A two-dimensional donor in a disc with a magnetic field: local-energy bounds

In effective atomic units, H = ½(−i∇ + A)² − 1/r acts in the 2D continuum region r < 5, with ψ = 0 at r = 5. The vector potential A_φ = 0.125r describes a uniform field B = 0.25. States go as e^(imφ). Bound E, the second level with m = −1, from both sides. Levels are counted within that sector.

Bounds, including intermediate ones, are rounded outwards (lower ones down, upper ones up). Gaps and shortfalls come from the printed numbers.

Here ½(m/r + A_φ)² = 0.5/r² − 0.125 + 0.0078125r². The terms −0.125 + 0.0078125r² are at least −0.125. Removing the wall at r = 5 lowers every level, to the Coulomb level n = 1 + 3/2 = 5/2, so E ≥ −1²/(2·2.5²) − 0.125 = −0.2050. A share 0.48 of the kinetic energy holds −1/r above its level n = 3/2, −(2/9)/0.48. The other 0.52 sees the empty cavity, whose second level exceeds 0.9843, so E ≥ 0.52·0.9843 − (2/9)/0.48 − 0.125 ≥ −0.07613. The tangent 1/r ≤ (15/32)/r² + 8/15 turns the empty cavity's Bessel order 1 into 1/4. That function's second positive zero exceeds 5.906, so E ≥ 5.906²/50 − 8/15 − 0.125 ≥ 0.03928.

Put r = 5x and write the radial function as r f(x). On 0 < x < 1,
  Hf = [−64x f″ − 192f′ − (640 + 400x − 625x³)f]/(3200x).
The boundary condition is f(1) = 0. Any such f with one simple node and a bounded local energy e = Hf/f is the second eigenfunction of H − e, with eigenvalue 0, so E lies between the extremes of e. The node is put at x = 9/20. For e to stay finite, f needs f′(0) = −(10/3)f(0) (the cusp), f″(1) = −3f′(1) and f″(9/20) = −(20/3)f′(9/20).

The simplest choice is f = 5217453 − 17391510x + 4515075x² + 32728982x³ − 36597200x⁴ + 11527200x⁵ = (1 − x)(9 − 20x)(579717 − 64413x − 994138x² + 576360x³). Then e = (149597040 − 125806576x + 78221585x² − 54160425x³ − 124267250x⁴ + 72045000x⁵)/(371018880 − 41224320x − 636248320x² + 368870400x³), which is least at x = 1 and greatest near x = 0.65, so −0.071 ≤ E ≤ 0.409.

Degree 6 allows:
  f = (1 − x)(9 − 20x)(3807 − 423x − 8188x² + 7730x³ − 2200x⁴) = 34263 − 114210x + 14715x² + 298562x³ − 407730x⁴ + 218400x⁵ − 44000x⁶,
  f′ = −114210 + 29430x + 895686x² − 1630920x³ + 1092000x⁴ − 264000x⁵,
  f″ = 29430 + 1791372x − 4892760x² + 4368000x³ − 1320000x⁴,
  3200x·Hf = 51855120x − 250353120x² + 450721975x³ − 419074850x⁴ + 167680875x⁵ + 127401250x⁶ − 237231250x⁷ + 136500000x⁸ − 27500000x⁹,
  e = (1152336 − 1850320x + 1493155x² − 389675x³ − 847500x⁴ + 966250x⁵ − 275000x⁶)/(2436480 − 270720x − 5240320x² + 4947200x³ − 1408000x⁴).
Expand both polynomials in x^j(1 − x)^(6 − j):
j | numerator | denominator | ratio
0 | 1152336 | 2436480 | 0.473
1 | 5063696 | 14348160 | 0.353
2 | 9526595 | 29953280 | 0.318
3 | 10126465 | 30008320 | 0.337
4 | 5724245 | 15831680 | 0.362
5 | 1737261 | 4329600 | 0.401
6 | 249246 | 464640 | 0.536
The denominators are positive, so f has no other zero and e is a weighted mean of the ratios. Rows 2 and 6, rounded outwards, prove 0.318 ≤ E ≤ 0.537.

Degree 8 does better:
  f = (1 − x)(9 − 20x)(6561 − 729x − 10125x² + 423x³ + 11205x⁴ − 7625x⁵ + 1500x⁶) = 59049 − 196830x + 61236x² + 282852x³ − 113922x⁴ − 385110x⁵ + 458725x⁶ − 196000x⁷ + 30000x⁸,
  f′ = −196830 + 122472x + 848556x² − 455688x³ − 1925550x⁴ + 2752350x⁵ − 1372000x⁶ + 240000x⁷,
  f″ = 122472 + 1697112x − 1367064x² − 7702200x³ + 13761750x⁴ − 8232000x⁵ + 1680000x⁶,
  3200x·Hf = 70998768x − 231996960x² + 6370137x³ + 699396930x⁴ − 1078891500x⁵ + 827514500x⁶ − 282851250x⁷ − 181493750x⁸ + 274703125x⁹ − 122500000x¹⁰ + 18750000x¹¹,
  e = (7888752 − 358128x − 17976735x² + 20581575x³ − 13610125x⁴ + 2354375x⁵ + 6403125x⁶ − 4765625x⁷ + 937500x⁸)/(20995200 − 2332800x − 32400000x² + 1353600x³ + 35856000x⁴ − 24400000x⁵ + 4800000x⁶).
Expand both polynomials in x^j(1 − x)^(8 − j):
j | numerator | denominator | ratio
0 | 7888752 | 20995200 | 0.3757
1 | 62751888 | 165628800 | 0.3789
2 | 200401425 | 539136000 | 0.3717
3 | 346970589 | 933696000 | 0.3716
4 | 359324885 | 944640000 | 0.3804
5 | 223430557 | 578643200 | 0.3861
6 | 81334593 | 213148800 | 0.3816
7 | 16313835 | 43824000 | 0.3723
8 | 1454714 | 3872000 | 0.3757
Rows 3 and 5, rounded outwards, prove 0.3716 ≤ E ≤ 0.3862. Subdivision sharpens that to 0.3749 ≤ E ≤ 0.3804, with e least near x = 0.29.

The next level in the sector is Δ ≈ 1.02 higher. Polynomials that share a numerical solution's node, near x = 0.4494, are fitted to flatten e about its energy. Checked exactly, they give:
degree | lower | upper | gap/Δ | seconds
7 | 0.365 | 0.389 | 0.024 | 0.01
9 | 0.37751 | 0.37819 | 6.7e-4 | 0.02
11 | 0.377818 | 0.377839 | 2.1e-5 | 0.03
13 | 0.37782846 | 0.37782891 | 4.4e-7 | 0.04

At E ≈ 0.3778 the eigenfunction's series begins 1 − 3.33x + 1.02x² + 4.90x³ − 2.71x⁴ − 3.68x⁵, and f/59049 begins 1 − 3.33x + 1.04x² + 4.79x³ − 1.93x⁴ − 6.52x⁵. The printed f of degree 8 has ⟨r⟩ ≈ 2.665, against 2.668 for the eigenfunction (both uncertified). Its bounds are 0.0054 Δ apart, while its mean energy is only 3.0e-6 Δ below E (from unrounded values). With the node held at 9/20, the fit of degree 13 gives only 0.3747 ≤ E ≤ 0.3798, a gap of 0.0050 Δ. The comparison bounds fall short of the best upper bound by 0.57 Δ (free atom), 0.45 Δ (shared kinetic energy) and 0.33 Δ (inverse-square tangent).

Local-energy bounds on the lowest level at five values of m:
m | lower | upper
1 | −0.0094 | −0.0093
0 | −1.9971 | −1.9970
−1 | −0.2594 | −0.2593
−2 | −0.0114 | −0.0113
−3 | 0.2048 | 0.2049
So E lies above the lowest levels of m = 1, 0, −1, −2 and −3.